Temple's inequality by Wick ordering in three dimensions

(a) A particle in three dimensions has H = −∇² + V with V = x²z²/4 + y⁴/5 + x² + yz/4 + 4z² (ħ²/2m = 1). E₀ is its lowest energy. Enclose E₀ from the mean and variance of H in a Gaussian.
(b) As in (a), with V = x²z²/4 + y⁴/4 + x² + yz/4 + 4z².
(c) As in (a), with V = x²z²/4 + y⁴/2 + x² + yz/4 + 4z².

Bounds are rounded outwards (lower ones down, upper ones up), and energy variances are rounded up. Gaps and percentages come from the rounded numbers as printed.

(a) The ground state is unchanged by every reversal of coordinates that keeps V; let E₁ be the next such level. With V₀ = x² + y² + 9z²/4,
  V − V₀ = (1/5)(y² − 13/5)² + x²z²/4 + (1/25)(y + 25z/8)² + 87z²/64 − 169/125
V₀'s first such excited state is the one that grows as x² times its Gaussian, at 1 + 1 + 3/2 + 2 + 2 = 15/2, so E₁ ≥ 15/2 − 169/125 > 61/10 = ρ. If E₁ ≥ ρ, then (H − E₀)(H − ρ) ≥ 0, so a state of mean energy η < ρ and variance σ² gives Temple's bounds η − σ²/(ρ − η) ≤ E₀ ≤ η.

If a Gaussian φ² gives x the variance α, the Wick powers :x²: = x² − α, :x³: = x³ − 3αx and :x⁴: = x⁴ − 6αx² + 3α² are orthogonal, with ⟨(:xⁿ:)²⟩ = n!αⁿ. Mixed powers are their products. In them, the constant term of Hφ/φ is η and the rest gives σ².

Take φ = e^(−x²/2 − y²/2 − z²), with variances (1/2, 1/2, 1/4). Then
  Hφ/φ = x²z²/4 + y⁴/5 − y² + yz/4 + 4
    = (1/4):x²z²: + (1/5):y⁴: + (1/16):x²: − (2/5):y²: + (1/4):yz: + (1/8):z²: + 589/160
  σ² = (1/4)²(1/16) + (1/5)²(3/2) + (1/16)²(1/2) + (2/5)²(1/2) + (1/4)²(1/8) + (1/8)²(1/8) ≤ 0.156
with 51% of that from :y²:. So η = 589/160 and E₀ ≥ 589/160 − 0.156/(61/10 − 589/160) > 3.616.

Take φ = e^(−x²/2 − 7y²/16 − z²), with variances (1/2, 4/7, 1/4). Then
  Hφ/φ = x²z²/4 + y⁴/5 − 49y²/64 + yz/4 + 31/8
    = (1/4):x²z²: + (1/5):y⁴: + (1/16):x²: − (179/2240):y²: + (1/4):yz: + (1/8):z²: + 28731/7840
  σ² = (1/4)²(1/16) + (1/5)²(6144/2401) + (1/16)²(1/2) + (179/2240)²(32/49) + (1/4)²(1/7) + (1/8)²(1/8) ≤ 0.124
with 83% of that from :y⁴:. So η = 28731/7840 and E₀ ≥ 28731/7840 − 0.124/(61/10 − 28731/7840) > 3.613.

So 3.616 ≤ E₀ ≤ 3.665, a gap of 1.3% of the zero-point energy (3.65). Numerically (uncertified) E₀ ≈ 3.6487. On the same scale the lower bounds 3.616 and 3.613 miss it by 0.90% and 0.98%, and the upper bounds 3.682 and 3.665 by 0.91% and 0.45%.

(b) With V₀ = x² + y² + 9z²/4,
  V − V₀ = (1/4)(y² − 52/25)² + x²z²/4 + (1/25)(y + 25z/8)² + 87z²/64 − 676/625
V₀'s first such excited state is the one that grows as x² times its Gaussian, at 1 + 1 + 3/2 + 2 + 2 = 15/2, so E₁ ≥ 15/2 − 676/625 > 32/5 = ρ.

Take φ = e^(−x²/2 − y²/2 − z²), with variances (1/2, 1/2, 1/4). Then
  Hφ/φ = x²z²/4 + y⁴/4 − y² + yz/4 + 4
    = (1/4):x²z²: + (1/4):y⁴: + (1/16):x²: − (1/4):y²: + (1/4):yz: + (1/8):z²: + 119/32
  σ² = (1/4)²(1/16) + (1/4)²(3/2) + (1/16)²(1/2) + (1/4)²(1/2) + (1/4)²(1/8) + (1/8)²(1/8) ≤ 0.141
with 66% of that from :y⁴:. So η = 119/32 and E₀ ≥ 119/32 − 0.141/(32/5 − 119/32) > 3.666.

So 3.666 ≤ E₀ ≤ 3.719, a gap of 1.4% of the zero-point energy (3.70). Numerically (uncertified) E₀ ≈ 3.6967. On the same scale the lower bound misses it by 0.83%, and the upper by 0.60%.

(c) With V₀ = x² + y² + 9z²/4,
  V − V₀ = (1/2)(y² − 5/4)² + x²z²/4 + (1/4)(y + z/2)² + 27z²/16 − 25/32
V₀'s first such excited state is the one that grows as x² times its Gaussian, at 1 + 1 + 3/2 + 2 + 2 = 15/2, so E₁ ≥ 15/2 − 25/32 > 67/10 = ρ.

Take φ = e^(−x²/2 − y²/2 − z²), with variances (1/2, 1/2, 1/4). Then
  Hφ/φ = x²z²/4 + y⁴/2 − y² + yz/4 + 4
    = (1/4):x²z²: + (1/2):y⁴: + (1/16):x²: + (1/2):y²: + (1/4):yz: + (1/8):z²: + 125/32
  σ² = (1/4)²(1/16) + (1/2)²(3/2) + (1/16)²(1/2) + (1/2)²(1/2) + (1/4)²(1/8) + (1/8)²(1/8) ≤ 0.516
with 73% of that from :y⁴:. So η = 125/32 and E₀ ≥ 125/32 − 0.516/(67/10 − 125/32) > 3.721.

Take φ = e^(−x²/2 − 5y²/8 − z²), with variances (1/2, 2/5, 1/4). Then
  Hφ/φ = x²z²/4 + y⁴/2 − 25y²/16 + yz/4 + 17/4
    = (1/4):x²z²: + (1/2):y⁴: + (1/16):x²: − (29/80):y²: + (1/4):yz: + (1/8):z²: + 3117/800
  σ² = (1/4)²(1/16) + (1/2)²(384/625) + (1/16)²(1/2) + (29/80)²(8/25) + (1/4)²(1/10) + (1/8)²(1/8) ≤ 0.21
with 73% of that from :y⁴:. So η = 3117/800 and E₀ ≥ 3117/800 − 0.21/(67/10 − 3117/800) > 3.821.

So 3.821 ≤ E₀ ≤ 3.897, a gap of 2.0% of the zero-point energy. Numerically (uncertified) E₀ ≈ 3.8708. On the same scale the lower bounds 3.721 and 3.821 miss it by 3.9% and 1.3%, and the upper bounds 3.907 and 3.897 by 0.94% and 0.68%.